Ground state of 17 particles with the logarithmic repulsion −ln r on a sphere under gravity

17 identical classical particles lie on the sphere ρ² + z² = 1, each with the energy U = 2(1 + z) (ρ is the distance from the z axis). Each of the 136 pairs adds v = −ln r, with r the straight-line distance. Enclose the lowest energy E₀ over all configurations.

Bounds are rounded outwards (lower ones down, upper ones up). Gaps come from the printed bounds.

The tangent in r² at r = 1.46 gives v ≥ 0.12156 − 0.23457r² (rounded outwards). All points lie in a ball of squared radius 1, so Σ_pairs r² ≤ 289, while U ≥ 0, and E₀ ≥ −51.3.

The best of 600 numerical descents (point group C4v), with its particles grouped by place on the meridian, and with distances and energies from the unrounded positions:
particles | ρ | z | azimuths φ (°) | nearest r | ΣU | Σv within
4 | 0.758 | 0.652 | 0 90 180 270 | 0.962 | 13.2168 | −1.1112
4 | 1 | 0.001 | 45 135 225 315 | 0.824 | 8.0118 | −2.7726
4 | 0.934 | −0.356 | 0 90 180 270 | 0.776 | 5.1496 | −2.3653
4 | 0.646 | −0.763 | 45 135 225 315 | 0.688 | 1.8920 | −0.1491
1 | 0 | −1 | – | 0.688 | 0 | 0
Pairs between rows add −4.1791 (1 with 2), −6.4144 (1 with 3), −8.5580 (1 with 4), −2.3904 (1 with 5), −3.2581 (2 with 3), −4.4781 (2 with 4), −1.3893 (2 with 5), −1.3214 (3 with 4), −0.5052 (3 with 5), 1.4973 (4 with 5). The total, verified and rounded up, gives E₀ ≤ −9.124.

Let K(x, x′) = Σ_m K_m(s, s′) cos m(φ − φ′), s being the place on the meridian. If each K_m is a positive semidefinite form in a few functions of s, then Σ_ij K, with i = j included, is a sum of squares. Subtracting it and sharing the one-body terms among the pairs gives E₀ ≥ 136 min [v − 2K(x, x′) + W(x) + W(x′)] with W = [U − K(x, x)]/16. With functions adapted to the trial configuration above, a semidefinite program picks K at sampled positions, and the minimum is then bounded rigorously on small cells that cover all positions. Its dual, the relaxed optimum, is a pair distribution that no configuration need have. The table gives its (uncertified) particle count and mean z in zones cut midway between the rows above. Gaps are relative to 17a|v′(a)| = 17.0, with a = 0.776 the median nearest distance.
functions for m = 0, 1, … | relaxed optimum | lower bound | gap | seconds
4 2 1 | 2.52 at 0.77, 7.11 at 0.02, 0.04 at −0.36, 7.31 at −0.74, 0.02 at −0.98 | −13.98 | 29% | 5.8
6 3 3 1 | 3.87 at 0.61, 2.74 at 0.09, 5.76 at −0.33, 4.16 at −0.82, 0.47 at −0.98 | −10.62 | 8.8% | 5.4
8 5 4 4 3 1 | 3.89 at 0.61, 4.01 at 0.08, 3.83 at −0.41, 4.37 at −0.73, 0.9 at −0.99 | −9.325 | 1.2% | 6.5
10 8 7 6 5 4 3 2 1 | 3.63 at 0.66, 4.53 at 0.05, 3.82 at −0.39, 4.15 at −0.76, 0.87 at −0.98 | −9.184 | 0.35% | 7.3
13 11 10 9 8 7 7 6 5 3 2 1 | 3.7 at 0.65, 4.67 at 0.04, 3.39 at −0.38, 4.42 at −0.75, 0.82 at −0.97 | −9.177 | 0.31% | 14

A harmonic costs nothing on a thin ring where its own sum vanishes. On the trial's first row of 4, the unrounded angles give Σ_ij cos m(φ − φ′) = 0, 0, 0, 16, 0, 0, 0, 16, 0, 0, 0 for m = 1 to 11. Of the best kernel's gap of 0.053 (with shares from unrounded values), 48% is the trial's Σ_ij K, led by m = 0 (30%) and m = 4 (18%). Passing from sampled positions to whole cells loses 21%, and the rest is pairs above the minimum.

The number n of particles with z > cos(3π/8) ≈ 0.383 is 4 in the trial and 3.51 in the best kernel's relaxed optimum. Adding up the table's zones by their means would give 3.70, but the cut runs through a zone. Once n is fixed, pairs with two, one or no particles there can have separate minima. For n = 4 a new kernel gives 6 × (−0.067414) + 52 × (−0.067446) + 78 × (−0.067477) ≥ −9.175. One more kernel is made for n = 0 to 3 together and one for n = 5 to 17 together (31 s in all), and each n takes the best bound from any kernel, the earlier ones included:
n | E, at least
0 | −9.177
1 to 3 | −9.176
4 | −9.175
5 | −9.174
6 | −9.171
7 | −9.167
8 | −9.164
9 | −9.160
10 | −9.157
11 | −9.153
12 | −9.150
13 | −9.146
14 | −9.142
15 | −9.139
16 | −9.135
17 | −9.132
No value of n is ruled out. In all, −9.177 ≤ E₀ ≤ −9.124, a gap of 0.31% against the tangent's 248%.